The saturation field of the spin-2 XX chain with single-ion anisotropy

Each site n ∈ ℤ has a spin Sₙ of length 2 (ħ = 1), and

H = H₀ − h Sᶻ_total, with H₀ = Σₙ [−(SˣₙSˣₙ₊₁ + SʸₙSʸₙ₊₁) + 0.25 (Sᶻₙ)²].

Bracket h_sat, the least h at which the polarized state is a ground state.

Upper bounds are rounded up, after adding a tiny safety margin.

The polarized state has ⟨H₀⟩ = 1 per site. A magnon (one spin lowered by a step) of momentum k costs h + T(k), with T(k) = −0.75 − 4 cos k.

With u = cos k, h + T = h − 4u − 0.75. This is h − 4.75 at k = 0 and h + 3.25 at k = π. Over all k, the largest root in h occurs at k = 0. Below it a magnon lowers the energy, so h_sat ≥ h₁ = 4.75, where h + T = −4(u − 1).

For each spin let ν = s − Sᶻ and β = S⁺/√(2s). Then, summing the quadratic form over sites, H = const + β†(h + T)β + V, with

V = Σₙ (h + 0.25) νₙ(νₙ − 1)/4.

At h = 4.75, with |A|² = A†A, β†(h + T)β = Σₙ [(1/2) |S⁺ₙ − S⁺ₙ₊₁|²]. Every part is nonnegative at h₁, so h_sat = h₁ exactly.

For comparison, H is the sum of the translates of

K = −(Sˣ₁Sˣ₂ + Sʸ₁Sʸ₂) + (1/8) [(Sᶻ₁)² + (Sᶻ₂)²] − h[(1/2) (Sᶻ₁ + Sᶻ₂)],

whose polarized state lies below all its states with 1, 2, 3 and 4 magnons beyond h ≈ 4.75000, 4.091, 3.424 and 2.744 respectively (no larger number needs more than the highest of these), so h_sat ≤ 4.75001.

With coupling g on (Sᶻₙ)², the cluster S₁S₂S₃ confirms each h₁ as h_sat to 0.00001:

g | h₁ | reached at
−0.25 | 3.25 | k = 0
0.125 | 4.375 | k = 0
0.375 | 5.125 | k = 0
0.5 | 5.5 | k = 0
0.75 | 6.25 | k = 0
1 | 7 | k = 0